Moment hierarchy for a Kitaev–Γ-type model on the hyperoctagon lattice, K = (−1, −1), Γ = 0.5

Spins 1/2 with Pauli matrices σ = (X, Y, Z) sit on the infinite hyperoctagon lattice (the cubic three-coordinated net (10,3)-a). Its 3D cell has twelve sites (A1 to A3, B1 to B9), and B6(0,0,−1) is B6 shifted by (0,0,−1) cells. Each cell's 18 bonds form two symmetry classes:
class 1, K₁ = −1: x-bonds A1–B2, A2–B6(0,0,−1), A3–B4(0,1,1); y-bonds A1–B1, A2–B7, A3–B8; z-bonds A1–B5, A2–B3, A3–B9 (making three-arm stars)
class 2, K₂ = −1: x-bonds B1–B3, B5–B8(−1,0,0), B7–B9; y-bonds B2–B9(−1,−1,0), B3–B4, B5–B6; z-bonds B1–B4(−1,0,0), B2–B7(0,−1,0), B6–B8 (making chains)
H = Σ K σᵞᵢσᵞⱼ + Γ Σ (σᵅᵢσᵝⱼ + σᵝᵢσᵅⱼ) counts each bond once, with Γ = 0.5. Here γ is the bond's own axis, and α and β are the other two. Bound the ground-state energy per site, e.

Bounds and proved ranges are rounded outwards (lower ends down, upper ends up). Gaps and percentages come from the printed numbers.

Let k₁, k₂ be the means of ⟨σᵞσᵞ⟩ over each class and g₁, g₂ those of ⟨σᵅσᵝ + σᵝσᵅ⟩ over each class. Then e = −0.75 k₁ − 0.75 k₂ + 0.375 g₁ + 0.375 g₂. A symmetry that permutes the bonds' axes permutes X, Y and Z with them, by a rotation that includes time reversal if the permutation is odd. One bond is diagonal in Bell states, with levels 1, 1, −2, 0. Term by term, e ≥ −(3/2) × 2 = −3.0000.

Any state bounds e from above. These repeat a unit along the given cell vectors, perhaps with commuting or disjoint gates on top, so that interval arithmetic can evaluate them on the infinite lattice.
optimized unit | repeated by | e ≤
24 unentangled spins | (1,0,1) (1,0,−1) (0,1,0) | −0.9478
24 spins with 36 commuting gates exp(−iθSᶻSᶻ), one a bond, in local axes | (1,0,1) (1,0,−1) (0,1,0) | −1.3065
one 13-site and one 11-site cluster | (1,0,1) (1,0,−1) (0,1,0) | −1.2523
one 13-site and one 11-site cluster joined by four 4-site, two 3-site and one 2-site gate | (1,0,1) (1,0,−1) (0,1,0) | −1.3767

The matrix ⟨P†Q⟩ over any list of operators is positive semidefinite in every state. A ground state averaged over symmetries keeps its energy, so entries can be equated under translations and 18 point operations, and many vanish or coincide by spin symmetries and time reversal. Optimizing over the remaining entries, or moments, is a semidefinite program, whose dual certificate is verified in interval arithmetic. Lists are centred on A1 and B1, with 1 included, and reach is the sum of an operator's sites' distances from the centre, in bonds. For example, with A1, B2, B1, B5 as sites 0 to 3, the matrix's real part includes
P \ Q | X₀ | X₁ | Y₃ | iZ₀Y₂ | iZ₀Z₁
X₀ | 1 | k₁ | (1/2)g₁ | k₁ | (1/2)g₁
X₁ | k₁ | 1 | ⟨X₁Y₃⟩ | 0 | (1/2)g₁
Y₃ | (1/2)g₁ | ⟨X₁Y₃⟩ | 1 | 0 | 0
iZ₀Y₂ | k₁ | 0 | 0 | 1 | ⟨X₁Y₃⟩
iZ₀Z₁ | (1/2)g₁ | (1/2)g₁ | 0 | ⟨X₁Y₃⟩ | 1

rung | operators added (how many at each centre) | moments | e ≥ | relative gap to −1.3767 | uncertified k₁, k₂, g₁, g₂ | seconds
1 | X, Y, Z to reach 1 (12+12); H's own bond strings to reach 1 (9+9) | 32 | −1.7321 | 26% | 0.58, 0.58, −1.15, −1.15 | <0.1
2 | X, Y, Z to reach 2 (30+30) | 149 | −1.7321 | 26% | 0.58, 0.58, −1.15, −1.15 | <0.1
3 | other Pauli strings on bonds to reach 1 (18+18) | 149 | −1.6693 | 21% | 0.56, 0.56, −1.10, −1.10 | <0.1
4 | products of spins two steps apart to reach 2 (81+81) | 863 | −1.6164 | 17% | 0.55, 0.55, −1.05, −1.05 | 0.8
5 | three-spin products to reach 2 (81+81) | 863 | −1.6152 | 17% | 0.55, 0.55, −1.05, −1.05 | 2
6 | X, Y, Z to reach 3 (66+66); H's own bond strings to reach 3 (27+27); other Pauli strings on bonds to reach 3 (54+54); three-spin products to reach 3 (243+243) | 6659 | −1.5332 | 11% | 0.52, 0.52, −1.00, −1.00 | 82
Three-spin products live on connected triples.

Starting from rung 5's −1.6152, each group of operators is either dropped or extended by one shell, and the extensions' gains were used to choose rung 6:
operators | e ≥ if dropped | next reach (how many) | moments | e ≥ if extended
X, Y, Z | −1.6152 | 3 (66+66) | 3077 | −1.5679
H's own bond strings | −1.6152 | 3 (27+27) | 1481 | −1.6117
other Pauli strings on bonds | −1.6152 | 3 (54+54) | 2243 | −1.5691
products of spins two steps apart | −1.6667 | not run | – | –
three-spin products | −1.6164 | 3 (243+243) | 3149 | −1.5443
Dropping products of spins two steps apart costs most, 0.0515 or 22% of that rung's gap. Of the extensions that were run, that of three-spin products gains most, 0.0709 or 30% of that rung's gap. Adding other Pauli strings on bonds gained 0.0628 at first, but none of that is lost by dropping them now.

Rung 6 raises the −3.0000 found by hand to −1.5332, with a separate certificate that isn't printed. So −1.5332 ≤ e ≤ −1.3767, which is 0.4289 to 0.5854 below the unentangled state's −0.9478. Diagonalizing 12 sites with periods (1,0,0) (0,1,0) (0,0,1) gives an uncertified −1.3621, which the upper bound rules out for the infinite lattice. Minimizing and maximizing a mean under rung 5 and e ≤ −1.3767 bounds it too.
symmetry-averaged mean | rung 6, uncertified | best trial state | proved range
k₁ | 0.521 | 0.491 | 0.165 to 0.578
k₂ | 0.521 | 0.439 | 0.229 to 0.676
g₁ | −1.003 | −0.907 | not run
g₂ | −1.001 | −0.904 | −1.297 to −0.315

At other values of Γ, rung 5 and a state with commuting gates, its repeating unit and angles chosen afresh for each row, give these bounds, beside the rung's uncertified means:
Γ | e ≥ | e ≤ | relative gap | k₁ | k₂ | g₁ | g₂
−0.1 | −1.0005 | −0.8267 | 21% | 0.57 | 0.57 | 0.98 | 0.98
0.1 | −1.0005 | −0.8188 | 22% | 0.57 | 0.57 | −0.98 | −0.98
0.3 | −1.3028 | −1.0520 | 24% | 0.56 | 0.56 | −1.03 | −1.03
0.7 | −1.9324 | −1.5704 | 23% | 0.54 | 0.54 | −1.06 | −1.06
0.9 | −2.2524 | −1.8342 | 23% | 0.54 | 0.54 | −1.07 | −1.07
1.3 | −2.8970 | −2.3474 | 23% | 0.53 | 0.53 | −1.08 | −1.08